Delsarte–Yudin and Cohn–Woo three-point bounds for 21 particles on the sphere S¹⁵ with the Yukawa repulsion exp(−r)/r

N = 21 classical particles lie on the unit sphere in ℝ¹⁶, and r is the chord between two. The energy E sums exp(−r)/r over all 210 pairs, and E₀ is its minimum.

Bounds are rounded outwards (lower ones down, upper ones up). The percentages that pairs and triples leave or close come from the printed bounds.

Write exp(−r)/r as f(t), with t = x·y = 1 − r²/2. The zonal polynomials of S¹⁵ are P₁ = t, P₂ = (16t² − 1)/15, P₃ = (6t³ − t)/5, P₄ = (120t⁴ − 36t² + 1)/85, … By the addition theorem, each structure factor S_k = 1 + (2/21) Σ_pairs P_k(t) is a sum of squares. For h = Σ c_k P_k,
E = 220.5 c₀ − 10.5 h(1) + Σ_pairs (f − h) + 10.5 Σ_(k≥1) c_k S_k,
so E₀ ≥ 220.5 c₀ − 10.5 h(1) if h ≤ f and c₁, c₂, … ≥ 0.

Where should h touch f? The uniform moments are ⟨t^j⟩ = 0, 1/16, 0, … If S₁ to S_m vanished, a particle's 20 partners would have Σ t^j = 21⟨t^j⟩ − 1 = −1, 5/16, −1, … up to j = m. Rule m, the Gauss or Radau quadrature for these sums, puts w partners at each root t of a polynomial. As f's derivatives are nonnegative, its Hermite interpolant there is an h ≤ f. Each has c_k ≥ 0, and proves E₀ ≥ 10.5 Σ w f. The last column is the rule's own 1 + Σ w P_(m+1)(t), which no real configuration can make negative. All entries are calculated from the unrounded t and w.
m | polynomial | t (w) | f(t) | lower bound | S_(m+1)
1 | 20t + 1 | −1/20 (20) | 0.1620 | 34.021 | −0.28
2 | (t + 1)(304t + 11) | −1 (0.29), −0.036 (19.71) | 0.06767, 0.1647 | 34.285 | 0.85
At m = 3, 64t² + 240t + 11 has a root outside (−1, 1). Rule 2 has S₄ = 1.5, S₅ = 0.67, S₆ = 1.2, S₇ = 0.73, S₈ = 1.3, and nothing negative up to k = 14, so by duality those degrees add nothing.

For an explicit h of degree 2, round the nodes to −1, −0.05, −0.05 (doubled where h is tangent). Calculated unrounded and shown to 5 decimals, f's divided differences are
order 0: 0.06767, 0.16201, 0.16201
order 1: 0.09931, 0.18894
order 2: 0.09435
h = 0.06767 + 0.09931(t + 1) + 0.09435(t + 1)(t + 0.05)
= 0.17169 + 0.19838t + 0.09435t²
= 0.17759 + 0.19838 P₁ + 0.08846 P₂.
Here f − h = (t + 1)(t + 0.05)² f⁽³⁾(ξ)/6 ≥ 0, h(1) = 0.46443 and E₀ ≥ 34.28.

Could real particles follow rule 2? Call its shells A, B. The polynomials ℓ_a = Σ ℓ_ak P_k that are 1 on shell a and 0 on the others are −0.0375 − 1.0375 P₁, 1.0375 + 1.0375 P₁. Sums of their products would be uniform averages, so a pair in shell c, at t, would carry 21 Σ ℓ_ak ℓ_bk P_k(t)/n_k − ℓ_a(1)δ_bc − ℓ_b(1)δ_ac triangles with the other sides a and b, where n_k = 1, 16 counts harmonics. The table uses the unrounded t and ℓ.
ab on c | Gram determinant | count
AA on A | −4 | 0.767
AB on A | −1.074 | −1.48
BB on A | −0.005 | 21.193
AA on B | −1.074 | −0.022
AB on B | −0.005 | 0.308
BB on B | 0.996 | 18.405
The count is negative for AB on A and AA on B. The count is positive, although a negative determinant forbids the triangle, for AA on A, BB on A and AB on B.

For three distinct particles x, y, z let u = x·y, v = x·z, p = y·z − uv and q = (1 − u²)(1 − v²). The zonal polynomials of the azimuths about x become Q₀ = 1, Q₁ = p, Q₂ = (15p² − q)/14, Q₃ = (17p³ − 3pq)/14, Q₄ = (323p⁴ − 102p²q + 3q²)/224, Q₅ = (399p⁵ − 190p³q + 15pq²)/224, … Averaged over triples, M_k[i, j] = 19⟨u^i v^j Q_k⟩ + ⟨u^(i+j) (1 − u²)^k⟩ is positive semidefinite, by the same addition theorem, and the Gram determinant requires q ≥ p². A semidefinite program adds this up to total degree D, and interval arithmetic verifies its bound.
D | moments | nearest shells t (w) with w > 0.06, uncertified | lower bound | seconds
4 | 10 | −1 (0.3), −0.05 (11.9), −0.01 (7.8) | 34.303 | 0.09
6 | 22 | −0.89 (0.4), −0.05 (13.4), 0 (6.3) | 34.327 | 0.3
8 | 40 | −1 (0.1), −0.93 (0.2), −0.2 (2), −0.02 (17.7) | 34.3618 | 0.4
10 | 66 | −1 (0.2), −0.12 (6.1), 0 (13.7) | 34.3635 | 1.8
12 | 101 | −1 (0.2), −0.12 (6.1), 0 (13.7) | no gain | 0.9
14 | 146 | −1 (0.2), −0.12 (6.1), 0 (13.7) | no gain | 2.4

The best of 1000 numerical descents has, numerically, 2 kinds of site (16 + 5). Its pairs lie at t = −1/3 (×24), −1/4 (×10), 0 (×176), where f = 0.1196, 0.1301, 0.1719. Its verified energy gives 34.3635 ≤ E₀ ≤ 34.4283. Random positions average 39.191, so the correlation energy (the amount that the upper bound saves) is 4.763. Pairs alone leave 3.0% of the correlation energy. Triples close 12.6% of that at D = 4, 29.3% at D = 6, 53.6% at D = 8, 54.8% at D = 10, 54.8% at D = 12 and 54.8% at D = 14, leaving 1.4%.

At D = 8 the gain over pairs (uncertified) falls to 18% without M₁ and 11% without M₂. It stays above 95% without any one of q ≥ p², M₀, M₃ and M₄. At D = 10, S₁ to S₄ are 0, 0.028, 0.89, 1.4 in the relaxed optimum (where 0 means under 10⁻⁴) and 0, 0.0011, 1.1, 1.1 in the trial. On the trial, the certificate's slack comes from M₂ (85%), pairs off the contacts (12%) and smaller terms (3%). No pair's slack can exceed the gap, so interval bounds on it show that a ground state has every r ≥ 0.55.